An off-centre donor in a parabolic wire and a parallel magnetic field

The confinement has ω_x = 0.5 and ω_y = 0.5, and B = 2 lies along z. In effective atomic units and without spin, H = ½(p + A)² + 0.125(x − 1)² + 0.125y² − 1/r, with A = (−y, x, 0). Enclose E, the lowest level with even parity under z → −z, in the 3D continuum.

Bounds, including intermediate ones, are rounded outwards (lower ones down, upper ones up). Gaps and percentages come from the printed numbers.

Expanded, H = H₀ − 1/r with H₀ = ½p² + 0.625ρ² − 0.25x + L_z + 0.125, where ρ² = x² + y². Its normal modes have Ω⁴ − 4.5Ω² + 0.0625 = 0, or Ω = 0.1180 and 2.118, and motion along z is free. So its spectrum in the sector starts at E₀ ≈ 1.118.

By the diamagnetic inequality, 0.345(p + A)² − 1/r ≥ −0.5/0.69. The rest of H is at least 0.4166, so E ≥ −0.3081. Giving 0.08p² to the attraction puts its level n = 1 at −0.5/0.16. Then H₀ − 0.08p² has Ω⁴ − 4.1Ω² + 0.0025 = 0, or Ω = 0.024695 and 2.0247; and a classical minimum of −0.4, so it's at least 0.6246. Together, E ≥ −2.5004. From above, the trial function e^(−λr) with nℓ, m = 1s, 0 has ⟨H⟩ = 0.5λ² − λ + 0.125 + 1.25/λ², and λ = 1.6 gives E ≤ 0.2933.

To prove E ≥ ε, show that H − ε has no negative eigenvalue. For a share t of the kinetic energy, write H − ε = [t(p² + λ²)/2 − 1/r] + W. The bracket is diagonal in the Sturmians, which are Coulomb functions with the common exponent λ and ⟨1/r⟩ = 1. Its entries are tλn − 1, with n = radial nodes + ℓ + 1, so only the first few are negative. If W ≥ 0, then W ≥ WP(PWP)⁻¹PW for any projector P (Aronszajn), and with P on a few Sturmians that leaves a finite matrix. For one function φ, with w = ⟨s, Wφ⟩ on each Sturmian s, the determinant changes sign, so that one negative eigenvalue is lifted, if ⟨φ, Wφ⟩ + Σw²/(tλn − 1) < 0. Sturmians left out of a table have w = 0.

Take t = 0.142, λ = 4.5 and ε = −0.75. Then H₀ − 0.071p² has Ω⁴ − 4.145Ω² + 0.0052563 = 0, or Ω = 0.035616 and 2.0356; and a classical minimum of −71/290, so it's at least 0.79078. That is at least ε + tλ²/2 = 0.68775, so W ≥ 0. For the single Sturmian φ with nℓ, m = 1s, 0, which L_z annihilates,
  Wφ = [3.861/r − 9.25 + 0.625ρ² − 0.25x]φ.
The table has each operator's element between s and φ at λ = 1. By scaling, w is their sum with the weights −9.25/4.5 ≈ −2.05556, 0.625/4.5³ ≈ 0.00685871 and −0.25/4.5² ≈ −0.0123457, plus 3.861 for s = φ.
s (nℓ, m) | overlap | ρ² | x | w | tλn − 1 | w²/(tλn − 1)
1s, 0 | 1 | 2 | 0 | 1.8192 | −0.361 | −9.1676
2s, 0 | −√2/2 | −3√2 | 0 | 1.4244 | 0.278 | 7.2983
2p, 1 | 0 | 0 | −1 | 0.012346 | 0.278 | 5.48e-4
2p, −1 | 0 | 0 | 1 | −0.012346 | 0.278 | 5.48e-4
3s, 0 | 0 | 2√3 | 0 | 0.023759 | 0.917 | 6.16e-4
3p, 1 | 0 | 0 | 1/2 | −0.0061729 | 0.917 | 4.16e-5
3p, −1 | 0 | 0 | −1/2 | 0.0061729 | 0.917 | 4.16e-5
3d, 0 | 0 | −√6 | 0 | −0.016800 | 0.917 | 3.08e-4
4s, 0 | 0 | −1 | 0 | −0.0068587 | 1.556 | 3.02e-5
4d, 0 | 0 | 1 | 0 | 0.0068587 | 1.556 | 3.02e-5
The last column and ⟨φ, Wφ⟩ = 1.8192 add up to −0.048 < 0. That lifts the bracket's only negative entry, so E ≥ −0.75.

Now P takes all Sturmians with n ≤ N. The upper bound is Rayleigh–Ritz's in the same shells, with its own λ, and both are checked in interval arithmetic.
N | functions | λ | t | lower | upper | gap/binding | seconds, given λ
1 | 1 | 4.5 | 0.142 | −0.74 | 0.30 | 1.1 | 0.02
2 | 4 | 2.6 | 0.168 | −0.09 | 0.222 | 0.33 | 0.02
3 | 10 | 3 | 0.147 | 0.083 | 0.180 | 0.10 | 0.02
5 | 35 | 3 | 0.14 | 0.1541 | 0.1644 | 0.011 | 0.02
7 | 84 | 3 | 0.14 | 0.16152 | 0.16266 | 0.0012 | 0.05
10 | 220 | 3 | 0.14 | 0.162388 | 0.162446 | 6.1e-5 | 0.2
14 | 560 | 3 | 0.14 | 0.1624310 | 0.1624330 | 2.1e-6 | 1
With E₀ ≈ 1.11803399, the binding energy obeys 0.9556009 ≤ E₀ − E ≤ 0.9556030, and relative gaps use its lower end. The earlier lower bounds fall short of the best upper one by 49% (diamagnetic inequality), 279% (shared kinetic energy) and 95.5% (one-function projection).

Perturbation theory from −1/2 adds 1.375 at first order, and −1075/192 (ℓ = 0), −9/64 (ℓ = 1) and −125/96 (ℓ = 2) at second order. Its total, −6.17, is below the best lower bound by 663% of the binding energy.

Keeping only the lowest angular momenta, at N = 10 and the same λ, with t searched afresh:
max ℓ | its weight in ψ at N = 14 (uncertified) | lower | upper
0 | 0.9429 | −0.32 | 0.223
1 | 0.0313 | 0.05 | 0.202
2 | 0.0224 | 0.148 | 0.1686
3 | 0.0020 | 0.1540 | 0.1658
4 | 0.0011 | 0.1606 | 0.16325

The best Ritz function's moments (uncertified), with the first trial's in brackets, are ⟨1/r⟩ ≈ 1.41 (1.60), ⟨x²⟩ ≈ 0.360 (0.391), ⟨y²⟩ ≈ 0.313 (0.391), ⟨z²⟩ ≈ 0.595 (0.391), ⟨x⟩ ≈ 0.178 (0) and ⟨L_z⟩ ≈ −0.0332 (0).

Varying B:
B | E₀ | binding at least | at most
0.7 | 0.6103 | 0.78935 | 0.78936
1.4 | 0.8602 | 0.87728 | 0.87729
2 | 1.118 | 0.95560 | 0.95561
2.8 | 1.487 | 1.05273 | 1.05278

The sector's lowest level of H + gx is concave in g, and its slope is the mean ⟨x⟩. So the chords between lower bounds at ±g and E ≤ 0.1624330 enclose that mean.
g | lower at g | lower at −g | mean ≥ | ≤
0.07 | 0.1729861 | 0.1479899 | 0.150 | 0.207
0.007 | 0.1636553 | 0.1611678 | 0.1746 | 0.1808
0.0008 | 0.1625729 | 0.1622887 | 0.1748 | 0.1804